Inner projections for two particles in a one-dimensional trap, with softened dipolar repulsion

Two particles in ℝ have H = ½(p₁² + p₂² + r₁² + r₂²) + V in oscillator units, with V = 8/(8 + r³) at distance r. E is the second level with odd relative parity (as for polarized fermions) and an unexcited centre of mass.

Bounds are rounded outwards (lower ones down, upper ones up). Gaps come from the printed numbers.

Write the state as f(r) times the free r exp(−r²/4). On f, H = 2 + K + V, and means ⟨…⟩ have the weight r² exp(−r²/2). Here Krᵏ = k rᵏ − k(k + 1) rᵏ⁻², so Kr² = −6 + 2r² and Kr³ = −12r + 3r³. Its levels are 0, 2, 4, 6, … ⟨Krᵏ⟩ = 0 and ⟨r⟩ = μ = 2√(2/π) ≈ 1.595769 give ⟨r²⟩ = 3, ⟨r³⟩ = 4μ, ⟨r⁴⟩ = 15, ⟨r⁵⟩ = 24μ, ⟨r⁶⟩ = 105, ⟨r⁷⟩ = 192μ, ⟨r⁸⟩ = 945 and ⟨r⁹⟩ = 1920μ.

Schwarz's inequality gives V ≥ |g⟩⟨g|/⟨g²/V⟩ for any g. Choosing g = (K − ε)f makes this weaker repulsion solvable: it lifts as many of K's levels above ε as the quadratic form G = ⟨fg⟩ + ⟨g²/V⟩ has negative directions. Try f = 1 − (1/3)r², with Kf = 2 − (2/3)r² and 1/V = (8 + r³)/8:
⟨f²⟩ = ⟨1 − (2/3)r² + (1/9)r⁴⟩ = 1 − 2 + 5/3 = 2/3
⟨(8 + r³)f²⟩ = ⟨8 − (16/3)r² + r³ + (8/9)r⁴ − (2/3)r⁵ + (1/9)r⁷⟩ = 16/3 + (28/3)μ.
So G ≈ 2.5284(ε − 2)² − 0.66667(ε − 2), negative from 2.000 to 2.264. Hence E − 2 ≥ 2.263.

At ε = 2.437, one of two levels must be lifted:
f = 1 − 0.182r² − 0.0555r³
g = −1.345 + 0.666r + 0.079534r² − 0.0312465r³
⟨fg⟩ ≈ ⟨−1.345 + 0.666r + 0.324324r² − 0.077811r³ − 0.051438188r⁴ + 0.001272726r⁵ + 0.0017341808r⁶⟩ ≈ −0.3466597
⟨g²/V⟩ ≈ ⟨1.809025 − 1.79154r + 0.22960954r² + 0.4161205r³ − 0.25923718r⁴ + 0.023730874r⁵ + 0.02472539r⁶ − 0.0044118351r⁷ − 0.00062128978r⁸ + 0.00012204297r⁹⟩ ≈ 0.3466364.
G ≈ −0.0000233 < 0, so E − 2 ≥ 2.437. Bazley's projection on 2, 3, 4, 8 and 16 of K's eigenfunctions gives 2.323, 2.419, 2.4368, 2.43999 and 2.4400936.

Building f from the first n of 1, r², r³, …, with Rayleigh–Ritz in the same, encloses E − 2. Gaps are relative to V's shift of this level, about 0.440.
n | lower | upper | gap | time
3 | 2.4370 | 2.4403 | 0.75% | 10 ms
4 | 2.4371 | 2.4403 | 0.73% | 10 ms
6 | 2.440022 | 2.440097 | 0.017% | 20 ms
8 | 2.440073 | 2.440097 | 0.0055% | 30 ms
12 | 2.44009546 | 2.44009574 | 6.4×10⁻⁵% | 70 ms
16 | 2.4400957240 | 2.4400957287 | 1.1×10⁻⁶% | 0.11 s
So 4.4400957240 ≤ E ≤ 4.4400957287.